Free energy of the Blume–Capel model on the star (3.12.12) lattice with two types of bond

The infinite star (3.12.12) lattice has sites A to F in each cell (x,y). With a bare letter meaning cell 0, the bonds of type 1 are the translates of A–B, A–C, B–C, D–E, D–F and E–F; those of type 2 are the translates of A–F(0,−1), B–E(−1,0) and C–D. Each site has a spin σ = +1, 0 or −1. The Boltzmann weight has a factor (1/4)^(σᵢσⱼ) for each bond of type 1 and (5/4)^(σᵢσⱼ) for each bond of type 2. Z sums these weights on a box of N sites with free boundaries. Bound p = lim (ln Z)/N, which is −βf per site.

Bounds are rounded outwards (lower ones down, upper ones up). Gaps and percentages come from the printed numbers.

Give the states +, 0, − independent probabilities (1/3, 1/3, 1/3) on A and F; (1/7, 2/7, 4/7) on B and E; (4/7, 2/7, 1/7) on C and D. By Gibbs–Bogoliubov, p is at least any state's entropy plus its mean log weight, here 1.0033 − (3/49) ln(1/4) + (3/49) ln(5/4), so p ≥ 1.1018.

Order the sites by y, then x, then letter, and write the weight as a product of one factor W per site, which depends on that site and on a few earlier ones, its shield. Summing over the last site turns its W into a number R(shield), and so on backwards, so each site multiplies Z by between min R and max R. Moving a positive factor from some sites in one W to their translates in another leaves p unchanged, and can make R more even. Each site is numbered 0, and its shield 1, 2, … is the first k of its list, but always includes those before the semicolon, with which it interacts.
A: F(0,−1); E(−1,0), F(1,−1), F(−1,0), F(2,−1)
B: A, E(−1,0); F(1,−1), F(−1,0), F(2,−1)
C: B, A; F(1,−1), F(−1,0), F(2,−1)
D: C; F(1,−1), F(−1,0), F(2,−1), F(−2,0)
E: D; F(1,−1), F(2,−1), F(−1,0), F(3,−1)
F: E, D; F(−1,0), F(2,−1), F(−2,0)
Shield states are listed up to reversing all spins.

With nothing moved, only the sites that interact with site 0 matter.
A: W = (5/4)^(σ₀σ₁), so R(+) = 5/4 + 1 + 4/5 = 61/20, R(0) = 3.
B: W = (1/4)^(σ₀σ₁) · (5/4)^(σ₀σ₂), so R(++) = 5/16 + 1 + 16/5 = 361/80, R(+0) = 1/4 + 1 + 4 = 21/4, R(+−) = 1/5 + 1 + 5 = 31/5, R(0+) = 5/4 + 1 + 4/5 = 61/20, R(00) = 3.
C: W = (1/4)^(σ₀σ₁ + σ₀σ₂), so R(++) = 1/16 + 1 + 16 = 273/16, R(+0) = R(0+) = 1/4 + 1 + 4 = 21/4, R(+−) = R(00) = 3.
D: W = (5/4)^(σ₀σ₁), so R(+) = 5/4 + 1 + 4/5 = 61/20, R(0) = 3.
E: W = (1/4)^(σ₀σ₁), so R(+) = 1/4 + 1 + 4 = 21/4, R(0) = 3.
F: W = (1/4)^(σ₀σ₁ + σ₀σ₂), so R(++) = 1/16 + 1 + 16 = 273/16, R(+0) = R(0+) = 1/4 + 1 + 4 = 21/4, R(+−) = R(00) = 3.
Hence 3 × 3 × 3 × 3 × 3 × 3 ≤ e^(6p) ≤ 61/20 × 31/5 × 273/16 × 61/20 × 21/4 × 273/16, and 1.098 ≤ p ≤ 1.898.

At k = 1, move factors from 1 of A to 0 of F; 2 of C to 0 of A; 1 of C to 0 of B; 1 of E to 0 of D; 2 of F to 0 of D; 1 of F to 0 of E; 1,2 of C to 0,1 of B and 1,2 of F to 0,1 of E.
A: W = (5/4)^(σ₀σ₁) · (50/51)^(σ₁²) · (19/11)^(σ₀²), so R(+) = 2375/1122 + 50/51 + 760/561 = 1665/374, R(0) = 2×19/11 + 1 = 49/11.
B: W = (1/4)^(σ₀σ₁) · (5/4)^(σ₀σ₂) · (19/11)^(σ₀²) · (19/8)^(σ₀σ₁) · (31/39)^(σ₀²σ₁²), so R(++) = 1.019 + 1 + 1.850 = 3.869, R(+0) = 0.8152 + 1 + 2.3124 ≈ 4.128, R(+−) = 0.6522 + 1 + 2.8904 ≈ 4.543, R(0+) = 2.159 + 1 + 1.382 = 4.541, R(00) = 2×1.7273 + 1 ≈ 4.455.
C: W = (1/4)^(σ₀σ₁ + σ₀σ₂) · (11/19)^(σ₁² + σ₂²) · (8/19)^(σ₁σ₂) · (39/31)^(σ₁²σ₂²), so R(++) = 0.0111 + 0.1775 + 2.8408 ≈ 3.029, R(+0) = R(0+) = 0.1447 + 0.5789 + 2.3158 ≈ 3.039, R(+−) = 3×1.00149 ≈ 3.004, R(00) = 3 = 3.000.
D: W = (5/4)^(σ₀σ₁) · (10/11)^(σ₀²) · (7/4)^(σ₀²), so R(+) = 175/88 + 1 + 14/11 = 375/88, R(0) = 2×35/22 + 1 = 46/11.
E: W = (1/4)^(σ₀σ₁) · (11/10)^(σ₁²) · (7/4)^(σ₀²) · (12/5)^(σ₀σ₁) · (7/9)^(σ₀²σ₁²), so R(+) = 0.8983 + 1.1000 + 2.4954 ≈ 4.494, R(0) = 2×1.750 + 1 = 4.500.
F: W = (1/4)^(σ₀σ₁ + σ₀σ₂) · (51/50)^(σ₀²) · (4/7)^(σ₁² + σ₂²) · (5/12)^(σ₁σ₂) · (9/7)^(σ₁²σ₂²), so R(++) = 0.011 + 0.175 + 2.855 = 3.041, R(+0) = R(0+) = 0.1457 + 0.5714 + 2.3314 ≈ 3.049, R(+−) = 2×1.0277 + 1.0076 = 3.063, R(00) = 2×1.020 + 1 = 3.040.
Hence, rounding outwards, 1665/374 × 3.868 × 3.000 × 46/11 × 4.493 × 3.040 ≤ e^(6p) ≤ 49/11 × 4.543 × 3.040 × 375/88 × 4.500 × 3.064, and 1.331 ≤ p ≤ 1.366.

Next, arbitrary moved factors are optimized for each side separately, the lower one by a local search. The upper bound is then the Markov entropy decomposition, which replaces the entropy per site by that of a site given its shield. Gaps are relative to Δ = p − 1.0986, the gain over uniformly random states, which is 0.254 at the midpoint of the best bounds.
k | shield states | p ≥ | p ≤ | gap/Δ | time
1 | 21 | 1.341 | 1.362 | 8.3% | 0.3 s
2 | 30 | 1.35201 | 1.35223 | 0.087% | 0.3 s
3 | 84 | 1.3521157 | 1.3521253 | 0.0038% | 0.3 s
4 | 246 | 1.35212014 | 1.35212094 | 0.00031% | 0.6 s
5 | 732 | 1.352120506 | 1.352120579 | 2.9×10⁻⁵% | 4 s

The Bethe approximation, 1.5738, lies 87% of Δ above the best upper bound. At k = 4, the upper bound is 1.898 with nothing moved, 1.7595 with one-site factors, 1.3521328 with pairs and 1.35212094 with triples, as with all factors.

The local distribution that attains the k = 5 upper bound has, uncertified, ⟨σᵢσⱼ⟩ = −0.275 on type 1, ⟨σᵢσⱼ⟩ = 0.128 on type 2 and ⟨σᵢ²⟩ = 0.764, against −0.061, 0.122 and 0.698 in the product state. With an added weight w^(σᵢ²) for each site, w = 500/501 gives p ≤ 1.350593544 and w = 501/500 gives p ≤ 1.353648305. As p is convex in ln w, with slope ⟨σᵢ²⟩, chords to p ≥ 1.352120506 prove 0.76424 ≤ ⟨σᵢ²⟩ ≤ 0.76467, averaged over sites.